Certifying the spin gap of an acyclic C₁₀H₁₂ hydrocarbon in the Pariser–Parr–Pople model

The molecule is C₁₀H₁₂, with the SMILES C=CC(=C)C=C(C=C)C=C. Its 10 carbons, numbered in that order, have one π orbital each, and the nine bonds are 1–2–3–4, 5–6–7–8, 9–10, 3–5 and 6–9. The Hamiltonian is H = −Σ tᵢⱼhᵢⱼ + U Σ nᵢ↑nᵢ↓ + Σ Vᵢⱼ(nᵢ − 1)(nⱼ − 1), where hᵢⱼ = Σσ (c†ᵢσ cⱼσ + h.c.) hops along a bond. The hopping tᵢⱼ is 2.2 eV on 2–3, 3–5, 6–7 and 6–9, and 2.6 eV on the other bonds, with U = 8 eV. The geometry is idealized as flat, with bonds of 1.4 Å and 120° angles; 1–2–3–5, 2–3–5–6, 3–5–6–7, 9–6–7–8 and 5–6–9–10 are trans. The last sum has each pair of atoms once. At r Å apart, Vᵢⱼ is the screened form U/(2√(1 + 0.6117r²)) rounded to 0.01 eV, which at the shortest distances gives 2.70 eV at 1.40 Å, 1.87 eV at 2.42 Å and 1.66 eV at 2.80 Å.

For 10 π electrons in this finite lattice model, E(S) is the lowest energy with total spin S. Which spin lies lowest, and by how much?

Bounds are rounded outwards (lower ones down, upper ones up). Gaps and percentages come from the rounded numbers.

The Hückel levels are ±4.993, ±3.981, ±2.600, ±2.105 and ±1.092 eV, so 10 free electrons close a shell below a gap of 2.184 eV. Atom by atom, the frontier orbitals are (0.23, 0.09, −0.22, −0.52, 0.41, 0.36, −0.16, −0.37, −0.16, −0.37) at −1.092 eV and (0.23, −0.09, −0.22, 0.52, −0.41, 0.36, 0.16, −0.37, 0.16, −0.37) at 1.092 eV. Atoms 1, 3, 6, 8 and 10 form one sublattice, against five in the other, so Ovchinnikov's rule suggests S = 0. The table has the first four of the six possible spins.

S | multiplets | free electrons | E(S) ≤ (Lanczos vector)
0 | 19,404 | −29.54 | −18.735
1 | 29,700 | −27.36 | −17.099
2 | 12,375 | −23.15 | −14.421
3 | 1,925 | −17.95 | −11.189

The trial states suggest Δ = E(1) − E(0) ≈ 1.636 eV, but a positive lower bound on Δ needs a lower bound on E(1) above −18.735 eV. We minimize ⟨H⟩ over moments for which ⟨A†B⟩ is a positive semidefinite matrix, and verify the dual solution in interval arithmetic. The sector enters as ⟨A†Z⟩ = 0 for Z = Σnᵢ − 10 and the total Sᶻ − S and S⁺, which annihilate a multiplet's top state. Moments are averaged over particle–hole conjugation. Rung 0 draws A and B from 1, cᵢσ, nᵢ, nᵢ↑nᵢ↓, cᵢ↑cᵢ↓ and the spins Sᵢ, and each later rung adds a family, all together with adjoints, spin-rotated images and i ↔ j.

rung | added | moments | seconds | E(0) ≥ | E(1) ≥ | Δ ≥ | Δ ≤
0 | – | 215 and 380 | 0.2 | −29.542 | −27.358 | −8.623 | 12.443
1 | nᵢ↓cᵢ↑ on the 10 atoms | 280 and 515 | 0.4 | −20.310 | −19.093 | −0.358 | 3.211
2 | c†ᵢσ cⱼσ′ and cᵢσ cⱼσ′ on the 9 bonds | 538 and 1149 | 2.0 | −19.441 | −17.952 | 0.783 | 2.342
3 | Sᶻᵢcⱼ↑ + S⁻ᵢcⱼ↓ on the 9 bonds | 734 and 1541 | 3.4 | −19.019 | −17.589 | 1.146 | 1.920
4 | nᵢcⱼ↑ on the 9 bonds | 1034 and 2151 | 10 | −18.949 | −17.477 | 1.258 | 1.850
5 | c†ⱼ↓cᵢ↑cᵢ↓ on the 9 bonds | 1438 and 2969 | 21 | −18.888 | −17.398 | 1.337 | 1.789

Rung 2 is the first to prove Δ > 0, and the last bracket is 28% as wide as the expected gap. For the other spins, rung 1 without the condition on S⁺ gives E(S) ≥ −16.356 eV for all S ≥ 2. So the ground state is a singlet, as the sublattice count suggested, and these bounds put every other spin at least 1.337 eV higher. The differences of each rung's two lower bounds, 1.217, 1.489, 1.430, 1.472 and 1.490 eV from rung 1 on, are only estimates. At rung 4, a rotation-invariant mixture with only ⟨S²⟩ ≥ 2 has 1034 moments and gives E(1) ≥ −18.811 eV, a loss of 1.334 eV. Keeping Sᶻ = 1 but dropping the condition on S⁺ gives −17.478 eV, a loss of 0.001 eV.

Some uncertified moments at rung 5, beside the trial states', are:

moment | S = 0, optimum | S = 0, trial | S = 1, optimum | S = 1, trial
⟨Sᶻ₁⟩ | 0.000 | 0.000 | 0.074 | 0.037
⟨Sᶻ₂⟩ | 0.000 | 0.000 | 0.018 | 0.004
⟨Sᶻ₃⟩ | 0.000 | 0.000 | 0.018 | 0.006
⟨Sᶻ₄⟩ | 0.000 | 0.000 | 0.289 | 0.304
⟨Sᶻ₅⟩ | 0.000 | 0.000 | 0.165 | 0.188
⟨Sᶻ₆⟩ | 0.000 | 0.000 | 0.135 | 0.171
⟨Sᶻ₇⟩ | 0.000 | 0.000 | −0.007 | −0.028
⟨Sᶻ₈⟩ | 0.000 | 0.000 | 0.157 | 0.172
⟨h₁₂⟩ | 1.678 | 1.692 | 1.524 | 1.626
⟨h₂₃⟩ | 0.656 | 0.628 | 0.786 | 0.702
⟨h₃₄⟩ | 1.520 | 1.574 | 1.078 | 1.087
⟨h₃₅⟩ | 0.761 | 0.687 | 1.077 | 1.118
⟨h₅₆⟩ | 1.449 | 1.499 | 0.912 | 0.795
⟨h₆₇⟩ | 0.700 | 0.657 | 0.913 | 0.908
⟨h₆₉⟩ | 0.698 | 0.654 | 0.915 | 0.912
⟨h₇₈⟩ | 1.654 | 1.681 | 1.436 | 1.464
electrons per orbital at −2.105 | 1.875 | 1.876 | 1.770 | 1.818
electrons per orbital at −1.092 | 1.771 | 1.817 | 1.146 | 1.105
electrons per orbital at 1.092 | 0.229 | 0.183 | 0.854 | 0.895
electrons per orbital at 2.105 | 0.125 | 0.124 | 0.230 | 0.182